Cutting a C₁₁H₁₁ anion with one hexagon into fragments: lower bounds in the extended Hubbard model

The neutral parent is C₁₁H₁₁, with the SMILES [CH2]c1ccc(C=C)cc1C=C. Its 11 carbons, numbered in that order, have one π orbital each, and the 11 bonds are 1–2–…–7, 8–9–10–11, 2–9 and 5–8. The Hamiltonian is H = −t Σ hᵢⱼ + U Σ nᵢ↑nᵢ↓ + V Σ (nᵢ − 1)(nⱼ − 1), where hᵢⱼ = Σσ (c†ᵢσ cⱼσ + h.c.) hops along a bond. Here t = 1, U = 4 and V = 1 on the bonds, so energies are in units of t.

We bound E₀, the lowest energy of this finite lattice model with 12 π electrons, using interacting pieces of at most six atoms.

Bounds are rounded outwards (lower ones down, upper ones up). Gaps and percentages come from the printed numbers.

From above, the best determinant found, which breaks spin symmetry with |n↑ − n↓| up to 0.76, gives −3.214 and a Lanczos vector of spin 0 over 213,444 determinants gives E₀ ≤ −4.642, with a hopping energy of −12.0. For a lower bound, put xᵢ = nᵢ − 1 and qᵢ = xᵢ²/2. Since Σxᵢ = 1, the on-site terms equal 4Σqᵢ + 2, and any multiple μ(Σxᵢ − 1) can be subtracted. If H is cut into pieces, E₀ is at least the sum of their lowest eigenvalues, each taken over all electron numbers N and spins S (Anderson's bound).

Start with the bonds. Each term is shared equally among those of the 11 pieces that contain it. Here μ = 2.4, which leaves a constant of 4.4. Like pieces share a row.

piece | how many | N, S | energy ≥
−h₁₂ + 4q₁ + (4/3)q₂ − 2.4x₁ − 0.8x₂ + x₁x₂ | 1 | 2, 0 | −1.607
−h₂₃ + (4/3)q₂ + 2q₃ − 0.8x₂ − 1.2x₃ + x₂x₃ | 6 | 2, 0 | −1.723
−h₂₉ + (4/3)(q₂ + q₉) − 0.8(x₂ + x₉) + x₂x₉ | 1 | 2, 0 | −1.841
−h₃₄ + 2(q₃ + q₄) − 1.2(x₃ + x₄) + x₃x₄ | 1 | 2, 0 | −1.562
−h₆₇ + 2q₆ + 4q₇ − 1.2x₆ − 2.4x₇ + x₆x₇ | 2 | 2, 0 | −1.363

So E₀ ≥ 4.4 − 1.607 − 6×1.723 − 1.841 − 1.562 − 2×1.363 = −13.674. The pieces' ground states disagree: ⟨q₆⟩ is 0.172 in {6, 7} but 0.216 in {5, 6} (the trial state has 0.143). Moving a little of a term to the piece where it contributes the higher energy raises the sum.

The next table tunes the shares, then adds a free-electron piece that spans the whole graph (its minimum is −Σ|one-electron levels|), and then lets overlapping pieces trade terms Sᵢ·Sⱼ, xᵢxⱼ and longer hops that cancel in the sum. Each entry has its own tuned μ. A piece that lies inside a larger one is dropped. A linking piece is a bond that those rings miss, with its neighbours if that makes at most six.

pieces | how many | atoms in each | equal | tuned | free piece | trades | gap/hopping energy | seconds
bonds | 11 | 2 | −13.64 | −13.34 | −8.07 | −8.07 | 29% | 2.3
stars (an atom and its neighbours) | 8 | 3–4 | −6.94 | −5.95 | −5.95 | −5.82 | 9.8% | 3.3
connected triples | 14 | 3 | −8.40 | −7.20 | −6.65 | −6.43 | 15% | 5.9
hexagons with linking pieces | 4 | 4–6 | −6.14 | −5.39 | −5.39 | −5.17 | 4.4% | 10
connected sets of four | 20 | 4 | −8.09 | −5.81 | −5.81 | −5.55 | 7.6% | 25
bonds with all their neighbours | 8 | 4–6 | −7.05 | −5.46 | −5.46 | −5.17 | 4.4% | 23

For the bonds with all their neighbours, the three steps remove 66%, 0% and 12% of the equal shares' gap.

Here is a whole certificate on the hexagons with linking pieces, with the shares from the column “tuned” rounded. Here μ = 1.2, which leaves a constant of 3.2. A piece's slack is its mean in the trial state less its bound.

piece | copies | N, S | energy ≥ | slack
−h₁₂ − 0.6h₂₃ − 0.5h₂₉ + 4q₁ + 3q₂ + 0.2q₃ − 1.2x₁ − 0.8x₂ − 0.1x₃ + x₁x₂ + 0.3(x₂x₃ + x₂x₉) | 1 | 4, 0 | −1.702 | 0.131
−0.4(h₂₃ + h₈₉) − 0.2h₂₉ − h₃₄ − 0.6h₄₅ − 0.5h₅₈ + 0.7q₂ + 3.8q₃ + 3.5q₄ + 1.2q₅ + 2.3q₈ + 0.8q₉ − 0.3x₂ − 1.1(x₃ + x₄) − 0.5x₅ − 0.6x₈ − 0.4x₉ + 0.7x₂x₃ + 0.2x₂x₉ + x₃x₄ + 0.5(x₄x₅ + x₅x₈) + 0.4x₈x₉ | 1 | 7, 1/2 | −2.451 | 0.264
−0.3h₂₉ − 0.6h₈₉ − (h₉,₁₀ + h₁₀,₁₁) + 0.3q₂ + 0.9q₈ + 3.2q₉ + 4(q₁₀ + q₁₁) − 0.1x₂ − 0.3x₈ − 0.8x₉ − 1.2(x₁₀ + x₁₁) + 0.5x₂x₉ + 0.6x₈x₉ + x₉x₁₀ + x₁₀x₁₁ | 1 | 5, 1/2 | −2.246 | 0.201
−0.4h₄₅ − (h₅₆ + h₆₇) − 0.5h₅₈ + 0.5q₄ + 2.8q₅ + 4(q₆ + q₇) + 0.8q₈ − 0.1x₄ − 0.7x₅ − 1.2(x₆ + x₇) − 0.3x₈ + 0.5(x₄x₅ + x₅x₈) + x₅x₆ + x₆x₇ | 1 | 6, 0 | −2.245 | 0.205

So E₀ ≥ 3.2 − 1.702 − 2.451 − 2.246 − 2.245 = −5.444. The slacks add up to 0.801, which is this certificate's gap up to rounding, and 33% of that lies in the piece on {2, 3, 4, 5, 8, 9}. The best entry in the table of all the cuts gives −5.17 ≤ E₀ ≤ −4.642.